Entropy of multiple bonds with restricted valence on the square lattice

Each edge of the infinite square lattice has a bond order from 0 to 3, and the four orders at a vertex must sum to 1 or 2. All such assignments have weight 1. Bound κ = lim Z^(1/N), where Z sums these weights on a rectangle of N vertices, with the outgoing edges free. The entropy per vertex is ln κ.

Bounds are rounded outwards (lower ones down, upper ones up), and the gaps between them come from the printed numbers.

Let λₙ and μₙ be the growth factors of Z per row on an open strip and on a cylinder, with rows of n vertices. Building Z column by column instead uses a matrix S that is symmetric, because the weights are mirror symmetric. Rayleigh's principle for S, with half of a strip as trial vector, gives κ^(n−m) ≥ λₙ/λₘ for even m < n, and tr Sⁿ gives κⁿ ≤ μₙ for even n (Calkin–Wilf).

Each growth factor is the top eigenvalue of a transfer matrix T, in which a row stands for the n edges that lead to the next. Rows equivalent under spatial symmetry form one class. Entry (i, j) sums the weights of all rows of class j that can follow one of class i. Rows that are forbidden, or that nothing can follow, are left out.

With no vertices a row is one free edge, so λ₀ = 4.
Strip of 1, on 0, 1, 2: T = [5 3 1; 3 1 0; 1 0 0] has the characteristic factor x³ − 6x² − 5x + 1, so λ₁ ≈ 6.7217.
Strip of 2, on 00, 01, 02, 11, 12, 22: T = [9 12 4 5 4 1; 6 7 2 2 1 0; 2 2 1 0 0 0; 5 4 0 1 0 0; 2 1 0 0 0 0; 1 0 0 0 0 0] maps (232, 137, 40, 93, 31, 12) to (4493, 2648, 778, 1801, 601, 232), so 2648/137 ≤ λ₂ ≤ 778/40. Numerically, λ₂ ≈ 19.356.
Cylinder of 2, joined both ways round, on 00, 01, 02, 11, 12, 22: T = [5 4 0 3 2 1; 2 3 1 1 1 0; 0 1 1 0 0 0; 3 2 0 1 0 0; 1 1 0 0 0 0; 1 0 0 0 0 0] maps (149, 70, 9, 75, 25, 17) to (1317, 617, 79, 662, 219, 149), so 219/25 ≤ μ₂ ≤ 1317/149. Numerically, μ₂ ≈ 8.8278.
Strip of 3, on 000, 001, 002, 010, 011, 012, 020, 021, 022, 101, 102, 111, 112, 121, 122, 202, 212, 222: T = [16 20 6 12 20 8 4 8 4 5 2 8 6 4 4 0 1 1; 10 8 1 10 12 3 4 6 2 1 0 3 1 2 1 0 0 0; 3 1 0 4 3 1 2 2 1 0 0 0 0 0 0 0 0 0; 12 20 8 4 8 4 0 0 0 8 6 4 4 0 0 1 1 0; 10 12 3 4 6 2 0 0 0 3 1 2 1 0 0 0 0 0; 4 3 1 2 2 1 0 0 0 0 0 0 0 0 0 0 0 0; 4 8 4 0 0 0 0 0 0 4 4 0 0 0 0 1 0 0; 4 6 2 0 0 0 0 0 0 2 1 0 0 0 0 0 0 0; 2 2 1 0 0 0 0 0 0 0 0 0 0 0 0 0 0 0; 5 2 0 8 6 0 4 4 0 0 0 1 0 1 0 0 0 0; 1 0 0 3 1 0 2 1 0 0 0 0 0 0 0 0 0 0; 8 6 0 4 4 0 0 0 0 1 0 1 0 0 0 0 0 0; 3 1 0 2 1 0 0 0 0 0 0 0 0 0 0 0 0 0; 4 4 0 0 0 0 0 0 0 1 0 0 0 0 0 0 0 0; 2 1 0 0 0 0 0 0 0 0 0 0 0 0 0 0 0 0; 0 0 0 1 0 0 1 0 0 0 0 0 0 0 0 0 0 0; 1 0 0 1 0 0 0 0 0 0 0 0 0 0 0 0 0 0; 1 0 0 0 0 0 0 0 0 0 0 0 0 0 0 0 0 0], so λ₃ ≈ 54.166.
Cylinder of 3, on 000, 001, 002, 011, 012, 022, 111, 112, 122, 222: T = [4 12 6 9 6 0 4 6 3 1; 4 8 2 6 4 1 2 2 1 0; 2 2 0 2 2 1 0 0 0 0; 3 6 2 4 2 0 1 1 0 0; 1 2 1 1 1 0 0 0 0 0; 0 1 1 0 0 0 0 0 0 0; 4 6 0 3 0 0 1 0 0 0; 2 2 0 1 0 0 0 0 0 0; 1 1 0 0 0 0 0 0 0 0; 1 0 0 0 0 0 0 0 0 0] maps (220, 149, 47, 104, 32, 9, 101, 39, 17, 10) to (4777, 3224, 1019, 2268, 701, 196, 2187, 842, 369, 220), so 842/39 ≤ μ₃ ≤ 220/10. Numerically, μ₃ ≈ 21.701.

Each eigenvalue lies between a Rayleigh quotient and the largest ratio (Tv)ᵢ/vᵢ of a positive vector (Collatz–Wielandt), and what follows uses those enclosures unrounded, or the exact values. The table takes the best m, and gives the least gap so far in ln κ over the entropy, Δ ≈ 1.04 per vertex. The time at n = 5 includes finding μ₅.
n | m | κ ≥ | κ ≤ | gap/Δ | time
1 | 0 | 1.6804 | – | – | <0.01 s
2 | 0 | 2.1997 | 2.9712 | 29% | <0.01 s
3 | 2 | 2.7984 | – | 5.8% | <0.01 s
4 | 2 | 2.8094 | 2.8272 | 0.61% | <0.01 s
5 | 4 | 2.8172 | – | 0.34% | 0.01 s
6 | 4 | 2.8176 | 2.8190 | 0.048% | 0.03 s
7 | 6 | 2.8179 | – | 0.038% | 0.03 s
8 | 6 | 2.81793 | 2.81810 | 0.0058% | 1 s
9 | 8 | 2.81794 | – | 0.0055% | 1 s

Parity matters here: λ₂/λ₁ = 2.880 exceeds κ and μ₃^(1/3) = 2.789 is below κ.

Altogether 2.81794 ≤ κ ≤ 2.81810, so 1.036006 ≤ ln κ ≤ 1.036063.